Bounds along a uniform stretch of BeLiH⁶⁺ (line)

Two electrons move in the continuum around fixed nuclei: Li, Be and H lie on a line in that order, with spacing R. In atomic units Ĥ = h₁ + h₂ + 1/r₁₂ + 17.5/R, with h = −∇²/2 − 3/r_Li − 4/r_Be − 1/r_H, and the last term of Ĥ is the Coulomb energy among the centres. A third electron is also added, with its own h and repulsions. The point group is C∞v, of whose rotations about the z axis only multiples of 45° are used to sort the states. Enclose the lowest singlet, triplet, doublet and quartet at R = 0.6, 1 and 1.5, and the two-electron levels between those sizes.

Bounds are rounded outwards (lower ones down, upper ones up), with a²L rounded down and the tangents' coefficients up. Gaps come from the printed numbers.

Certified lower bounds on the lowest few levels of h are:

R | 1σ | 2σ | 3σ | 1π
0.6 | −14.976 | −9.321 | −5.640 | −6.204
1 | −12.102 | −8.636 | −5.062 | −5.229
1.5 | −10.691 | −7.545 | −4.434 | −4.427

The electrons' repulsion is positive, so filling those levels gives a lower bound, called bare. Bazley's bound restores part of the repulsion, by the Cauchy–Schwarz inequality 1/r₁₂ ≥ (Q r₁₂ Q)⁻¹ on a set Q of orbital pairs. Correlated Gaussians give the upper bound. If that lies below Bazley's bound ρ on the next level of the same symmetry (or a later one, if several are treated together), their residual, weighted by the inverse kinetic energy, gives a third lower bound (Temple and Lehmann). The lowest singlet has no node and so is totally symmetric, while for other spins the lower bounds are taken over every symmetry and Gaussians are tried in the likeliest. The leading configurations' weights are uncertified. These first tables omit the Coulomb energy among the centres, and give in brackets the gap to the upper bound as a share of the trial function's mean electron repulsion W.

R | lowest singlet found | W | bare | Bazley | ρ | best enclosure
0.6 | ¹Σ⁺ (1σ)² 98% | 2.231 | −29.952 | −27.761 (7.7%) | −22.392 | [−27.5892380, −27.5892049] (0.0015%)
1 | ¹Σ⁺ (1σ)² 96% | 2.002 | −24.204 | −22.169 (8.5%) | −19.419 | [−21.9997491, −21.9997004] (0.0024%)
1.5 | ¹Σ⁺ (1σ)² 96% | 2.121 | −21.382 | −19.271 (10%) | −17.48 | [−19.0514434, −19.0514058] (0.0018%)

R | lowest triplet found | W | bare | Bazley | ρ | best enclosure
0.6 | ³Σ⁺ 1σ 2σ over 99% | 1.323 | −24.297 | −22.972 (2.3%) | −19.625 | [−22.941440, −22.941327] (0.0085%)
1 | ³Σ⁺ 1σ 2σ over 99% | 0.990 | −20.738 | −19.744 (1.9%) | −16.246 | [−19.7252101, −19.7251618] (0.0049%)
1.5 | ³Σ⁺ 1σ 2σ over 99% | 0.694 | −18.236 | −17.536 (2.8%) | −14.238 | [−17.5163192, −17.5162910] (0.0041%)

R | lowest doublet found | W | bare | Bazley | ρ | best enclosure
0.6 | ²Σ⁺ | 5.066 | −39.273 | −34.191 (5.5%) | −31.42 | [−33.9372, −33.9124] (0.49%)
1 | ²Σ⁺ | 4.191 | −32.840 | −28.659 (5.8%) | −25.655 | [−28.42673, −28.41781] (0.21%)
1.5 | ²Σ⁺ | 3.563 | −28.927 | −25.394 (6.8%) | −22.763 | [−25.15456, −25.15140] (0.089%)

R | lowest quartet found | W | bare | Bazley | ρ | best enclosure
0.6 | ⁴Π | 3.392 | −30.501 | −27.001 (2.3%) | −25.094 | [−27.001, −26.924] (2.3%)
1 | ⁴Σ⁺ | 2.454 | −25.967 | −23.275 (1.7%) | −22.296 | [−23.2616, −23.2321] (1.2%)
1.5 | ⁴Σ⁺ | 1.900 | −22.670 | −20.629 (1.9%) | −20.144 | [−20.629, −20.5921] (1.9%)

The other symmetries are above −26.794 at R = 0.6 and above −23.144 at 1, so ⁴Π and ⁴Σ⁺ cross between those sizes.

R | triplet − singlet with Bazley's bounds | with the best
0.6 | [4.6172049, 4.819673] | [4.6477649, 4.6479110]
1 | [2.2557004, 2.4438382] | [2.2744903, 2.2745873]
1.5 | [1.5154058, 1.7547090] | [1.5350866, 1.5351524]

Scaling lengths by R turns R²Ĥ into a kinetic energy plus R times a fixed potential, so for the total energy R²E is concave. At each size a, adding the centres' unrounded energy gives totals L ≤ E ≤ U. Chords of a²L bound R²E from below, and the trial function, of kinetic energy T, gives the tangent a²T + a(U − T)R from above. U is raised by 0.0001, which covers the rounding of T for R ≥ a/2.

a | singlet [L, U] | T | a²L | tangent | halfway to the next size
0.6 | [1.5774, 1.5776] | 14.9188 | 0.5678 | 5.3708 − 8.0047R | E(0.8) ∈ [−3.1, −1.6]
1 | [−4.4998, −4.4996] | 13.0346 | −4.4998 | 13.0346 − 17.5342R | E(1.25) ∈ [−6.8, −5.6]
1.5 | [−7.3848, −7.3846] | 13.3718 | −16.6158 | 30.0866 − 31.1346R | —

a | triplet [L, U] | T | a²L | tangent | halfway to the next size
0.6 | [6.2252, 6.2255] | 16.3042 | 2.2410 | 5.8696 − 6.0472R | E(0.8) ∈ [0.0, 1.6]
1 | [−2.2253, −2.2250] | 13.8078 | −2.2253 | 13.8078 − 16.0328R | E(1.25) ∈ [−4.93, −3.98]
1.5 | [−5.8497, −5.8495] | 12.6557 | −13.1619 | 28.4754 − 27.7578R | —